When does the well 1/(1 + r)³ first bind in the s wave? Pointwise and averaged bounds

Take H = −∇² − g v(r) (ħ = 1, mass ½) in the continuum in three dimensions, with v(r) = 1/(1 + r)³. Bound states with ℓ = 0 appear at g = g₁, g₂, …. Write the radial function at zero energy as f/r, and bound g₁ by iterating from f₀ = 1 − 1/(1 + r). Compare the start 1 − 1/(1 + r)³, and the case of v multiplied by 1/(1 + r)².

Bounds are rounded outwards (lower ones down, upper ones up), and Temple's parameter ρ is rounded down. Errors and gaps come from the printed numbers.

Let h = Gf be the bounded solution of −h″ = v f with h(0) = 0. G has a positive kernel and eigenvalues 1/gⱼ, so g₁ lies between the extremes of f/Gf for any positive f (Collatz–Wielandt). Put fₙ₊₁ = Gfₙ and y = 1 + r.

v f₀ = 1/y³ − 1/y⁴
f₁ = 1/3 − 1/(2y) + 1/(6y²)
f₀/f₁ has its minimum 1/(1/3) = 3 at r = ∞, and has its maximum, from the slopes, 1/(1/6) = 6 at r = 0. Indeed f₀ − 3f₁ = z(1 − z)/2 ≥ 0, with z = 1/y.
v f₁ = 1/(3y³) − 1/(2y⁴) + 1/(6y⁵)
f₂ = 7/72 − 1/(6y) + 1/(12y²) − 1/(72y³)
f₁/f₂ has its minimum (1/3)/(7/72) = 24/7 ≈ 3.4286 at r = ∞, and has its maximum, from the slopes, (1/6)/(1/24) = 4 at r = 0. Indeed f₁ − (24/7)f₂ = z(1 − z)(3 − 2z)/42 ≥ 0, with z = 1/y.
v f₂ = 7/(72y³) − 1/(6y⁴) + 1/(12y⁵) − 1/(72y⁶)
f₃ = 13/480 − 7/(144y) + 1/(36y²) − 1/(144y³) + 1/(1440y⁴)
f₂/f₃ has its minimum (7/72)/(13/480) = 140/39 ≈ 3.5897 at r = ∞, and has its maximum, from the slopes, (1/24)/(1/90) = 15/4 = 3.75 at r = 0. Then f₄ is found in the same way, but not written out.

G is symmetric, so aᵢ₊ⱼ = ∫₀^∞ v fᵢ fⱼ dr depends only on i + j, and each aₖ/aₖ₊₁ is a Rayleigh quotient above g₁.
a₀ = 1/2 − 2/3 + 1/4 = 1/12 ≈ 0.08333333
a₁ = 1/6 − 5/18 + 1/6 − 1/30 = 1/45 ≈ 0.02222222, a₀/a₁ = 15/4 = 3.75
a₂ = 7/144 − 19/216 + 1/16 − 7/360 + 1/432 = 13/2160 ≈ 0.006018519, a₁/a₂ = 48/13 ≈ 3.692308
a₃ = 13/960 − 109/4320 + 11/576 − 1/144 + 11/8640 − 1/10080 = 11/6720 ≈ 0.001636905, a₂/a₃ = 364/99 ≈ 3.676768
a₄ = 107/28800 − 151/21600 + 187/34560 − 1/480 + 23/51840 − 1/18900 + 1/345600 = 647/1451520 ≈ 0.0004457396, a₃/a₄ = 2376/647 ≈ 3.672334

Temple's inequality needs a number ρ ≤ g₂. Here Tr G = ∫ r v dr = 1/2 = 0.5, so g₁ ≤ a₁/a₂ ≤ 3.693 gives g₂ ≥ 1/(1/2 − 1/3.693) ≥ 4.36. Likewise Tr G² = 1/12 ≈ 0.083333 gives g₂ ≥ 9.99. With ρ = 9.99, g₁ ≥ (ρaₖ₊₁ − aₖ)/(ρaₖ₊₂ − aₖ₊₁) if the numerator is positive, and k = 0 gives about 0.138667/0.0379028. The row for fₙ gives the extremes of fₙ₋₁/fₙ, and then Temple's lower and Rayleigh's upper bound from the unrounded moments up to a₂ₙ, each pair with its relative gap.

iterate | least ratio | greatest | gap/g₁ | Temple | Rayleigh | gap/g₁
f₁ | 3.00 | 6.00 | 82% | 3.658 | 3.693 | 0.95%
f₂ | 3.42 | 4.00 | 16% | 3.66975 | 3.6724 | 0.072%
f₃ | 3.589 | 3.750 | 4.4% | 3.670432 | 3.67066 | 0.0062%
f₄ | 3.644 | 3.693 | 1.3% | 3.6704873 | 3.670508 | 0.00056%

A validated node count gives 3.6704926 < g₁ < 3.6704927, and g₂ ≈ 12.30. Measured from the middle of that interval, the last step divided the least ratio's error by 3.1 and Rayleigh's by 11. Knowing g₂ ≥ 12.3 would raise Temple's bound at f₂ to 3.670446, and cut its error from 0.020% to 0.0013%.

Starting instead from f₀ = 1 − 1/(1 + r)³:
v f₀ = 1/y³ − 1/y⁶
f₁ = 9/20 − 1/(2y) + 1/(20y⁴)
f₀/f₁ has its minimum 1/(9/20) = 20/9 ≈ 2.2222 at r = ∞, and has its maximum, from the slopes, 3/(3/10) = 10 at r = 0. Indeed f₀ − (20/9)f₁ = z(1 − z)(10 + 10z + z²)/9 ≥ 0, with z = 1/y.
v f₁ = 9/(20y³) − 1/(2y⁴) + 1/(20y⁷)
f₂ = 43/300 − 9/(40y) + 1/(12y²) − 1/(600y⁵)
f₁/f₂ has its minimum (9/20)/(43/300) = 135/43 ≈ 3.1395 at r = ∞, and has its maximum, from the slopes, (3/10)/(1/15) = 9/2 = 4.5 at r = 0. Indeed f₁ − (135/43)f₂ = z(1 − z)(355 − 95z − 95z² − 9z³)/1720 ≥ 0, with z = 1/y.
a₀ = 1/2 − 2/5 + 1/8 = 9/40 = 0.225
a₁ = 9/40 − 1/6 − 9/100 + 11/120 − 1/180 = 49/900 ≈ 0.05444444, a₀/a₁ = 405/98 ≈ 4.132653
a₂ = 43/600 − 3/40 + 1/48 − 43/1500 + 3/80 − 17/1400 + 1/6000 = 201/14000 ≈ 0.01435714, a₁/a₂ = 6860/1809 ≈ 3.792150
So a₁/a₂ gives g₁ ≤ 3.80, an error of 3.5% instead of 0.61%, and f₁/f₂ lies between 3.13 and 4.50, a gap of 37% instead of 16%.

For v multiplied by 1/(1 + r)², from f₀ = 1 − 1/(1 + r):
v f₀ = 1/y⁵ − 1/y⁶
f₁ = 1/30 − 1/(12y³) + 1/(20y⁴)
f₀/f₁ has an interior minimum just above 17.8 at r ≈ 0.35, and has its maximum 1/(1/30) = 30 at r = ∞.
v f₁ = 1/(30y⁵) − 1/(12y⁸) + 1/(20y⁹)
f₂ = 17/10080 − 1/(360y³) + 1/(504y⁶) − 1/(1120y⁷)
f₁/f₂ has an interior minimum just above 18.64 at r ≈ 0.14, and has its maximum (1/30)/(17/10080) = 336/17 ≈ 19.765 at r = ∞.
a₀ = 1/4 − 2/5 + 1/6 = 1/60 ≈ 0.01666667
a₁ = 1/120 − 1/150 − 1/84 + 1/60 − 1/180 = 11/12600 ≈ 0.0008730159, a₀/a₁ = 210/11 ≈ 19.09091
a₂ = 17/40320 − 17/50400 − 1/2520 + 1/2880 + 1/5040 − 29/110880 + 1/13440 = 17/369600 ≈ 0.00004599567, a₁/a₂ = 968/51 ≈ 18.98039
a₃ = 6527/2690688000 ≈ 2.425774×10⁻⁶, a₂/a₃ = 123760/6527 ≈ 18.96124
a₄ ≈ 1.2795947×10⁻⁷, a₃/a₄ = 1331508/70237 ≈ 18.95736
Tr G = 1/12 ≈ 0.083333 and g₁ ≤ a₁/a₂ ≤ 18.99 allow ρ = 32.6. Temple's quotient at f₂ is about 0.00003308455/(1.745705×10⁻⁶), so the moments give 18.9519 ≤ g₁ ≤ 18.9574, while f₁/f₂ lies between 18.64 and 19.77. These gaps are 0.029% and 6.0% of the node count's g₁ ≈ 18.956.